Rydberg blockade on a 47-site patch of the kagome lattice, at detuning Δ = 6

47 atoms sit on a triangular grid of spacing 1 (dots are empty):
   .   .   1   .   2   .   3   .
 .   .   4   5   6   7   8   9  10
   .  11   .  12   .  13   .  14
15  16  17  18  19  20  21  22   .
   .   .  23   .  24   .  25   .
26  27  28  29  30  31  32  33   .
   .  34   .  35   .  36   .  37
 .   .  38  39  40  41  42  43  44
   .   .  45   .  46   .  47   .
A radius of 2.3 blockades 240 pairs. No such pair may be doubly excited. In units of half the Rabi frequency, H = −Σ σˣᵢ − Δk on the allowed configurations, where k counts excited atoms and Δ = 6. Bound the lowest energy E₀.

Bounds, including those on Hψ/ψ, ⟨k⟩ and the cliques' levels, are rounded outwards (lower ones down, upper ones up). Widths come from the printed bounds.

Keeping the blockade only inside the cliques {1,4,5,6,12}, {2,3,7,8,13}, {9,10,14,22}, {11,15,16,17}, {18,19,23,24,29,30}, {20,21,25,31,32}, {26,27,28,34}, {33,37,42,43,44}, {35,38,39,40,45}, {36,41,46,47} enlarges the space, which can only lower the energy. Each clique is then a superatom whose drive grows as √size, with lowest level −(6 + √(36 + 4×6))/2 > −6.873, −(6 + √(36 + 4×5))/2 > −6.742 and −(6 + √(36 + 4×4))/2 > −6.606, so E₀ ≥ −6.873 − 5×6.742 − 4×6.606 = −67.007.

Off-diagonal elements are ≤ 0, so E₀ ≥ min Hψ/ψ for any ψ > 0 (Barta). The N(k) configurations with k excitations leave at most F(k) atoms free to be excited. Take ψ = 1.4ᵏ. Then Hψ/ψ (last column) is lowest for an excited set that leaves the most free:
k | N | such a set | F | −k/1.4 − 6k − 1.4F ≥
0 | 1 | {} | 47 | −65.8
1 | 47 | {10} | 41 | −64.12
2 | 841 | {1,15} | 35 | −62.43
3 | 7374 | {2,4,15} | 30 | −62.15
4 | 34,017 | {2,4,10,15} | 26 | −63.26
5 | 82,886 | {2,4,10,15,44} | 20 | −61.58
6 | 102,409 | {1,17,26,38,44,46} | 15 | −61.29
7 | 58,502 | {1,17,26,30,38,43,46} | 10 | −61
8 | 13,164 | {1,7,10,17,25,26,30,38} | 5 | −60.72
9 | 888 | {1,7,10,17,25,26,30,38,46} | 2 | −63.23
10 | 4 | {1,7,10,17,25,26,30,38,43,46} | 0 | −67.15
So this ψ gives E₀ ≥ −67.15. From above, ψ = 130ᵏ weights the rows by N×16900ᵏ, mostly k = 9 (1.297%) and k = 10 (98.702%). The unrounded weights give ⟨k⟩ ≥ 9.987, so E₀ ≤ −(6 + 2/130)⟨k⟩ ≤ −60.07.

Now let ψ be any function of k. Barta gives E₀ ≥ −63.63 if every ratio r(k) = ψ(k+1)/ψ(k) has F(k)r(k) ≤ 63.63 − 6k − k/r(k−1). Rounding each down:
  r(0) = 63.63/47 → 1.353
  r(1) = (63.63 − 6 − 1/1.353)/41 → 1.387
  r(2) = (63.63 − 12 − 2/1.387)/35 → 1.433
  r(3) = (63.63 − 18 − 3/1.433)/30 → 1.451
  r(4) = (63.63 − 24 − 4/1.451)/26 → 1.418
  r(5) = (63.63 − 30 − 5/1.418)/20 → 1.505
  r(6) = (63.63 − 36 − 6/1.505)/15 → 1.576
  r(7) = (63.63 − 42 − 7/1.576)/10 → 1.718
  r(8) = (63.63 − 48 − 8/1.718)/5 → 2.194
  r(9) = (63.63 − 54 − 9/2.194)/2 → 2.763
and finally 63.63 − 60 − 10/2.763 ≈ 0.011 ≥ 0. This is a tridiagonal eigenproblem with squared off-diagonals (k+1)F(k) = 47, 82, 105, 120, 130, 120, 105, 80, 45, 20. Rayleigh's upper bound replaces F(k) by its mean (k+1)N(k+1)/N(k), giving 47, 71.6, 78.9, 73.8, 60.9, 44.5, 28.0, 14.4, 5.46, 0.450.

Barta's and Rayleigh's bounds, each optimized separately, with parameters counted after symmetry and widths relative to the 1.78 that driving provably gains below −60:
  ψ(k), from the two tridiagonal eigenvalues (10 parameters): [−63.6233, −60.0805], 199%
  a factor per excited atom (25 parameters, 10 s): [−64.0176, −61.2888], 153%
  × a function of k (34 parameters, 9 s): [−62.2685, −61.2894], 55%
  × a factor per free atom (59 parameters, 31 s): [−61.8185, −61.7382], 4.5%
  eigenvector (all 300,133 configurations, 2 s): [−61.7801, −61.7800]

Eigenvectors also give E₀ ≥ −59.3532 at Δ = 5.75 and −64.2125 at 6.25. By concavity in Δ, the ground state's ⟨k⟩ lies between 4(61.78 − 59.3532) = 9.7072 and 4(64.2125 − 61.78) = 9.73. So a measurement finds one of the 4 maximum independent sets with probability ≥ ⟨k⟩ − 9 ≥ 0.7072 (numerically 0.75).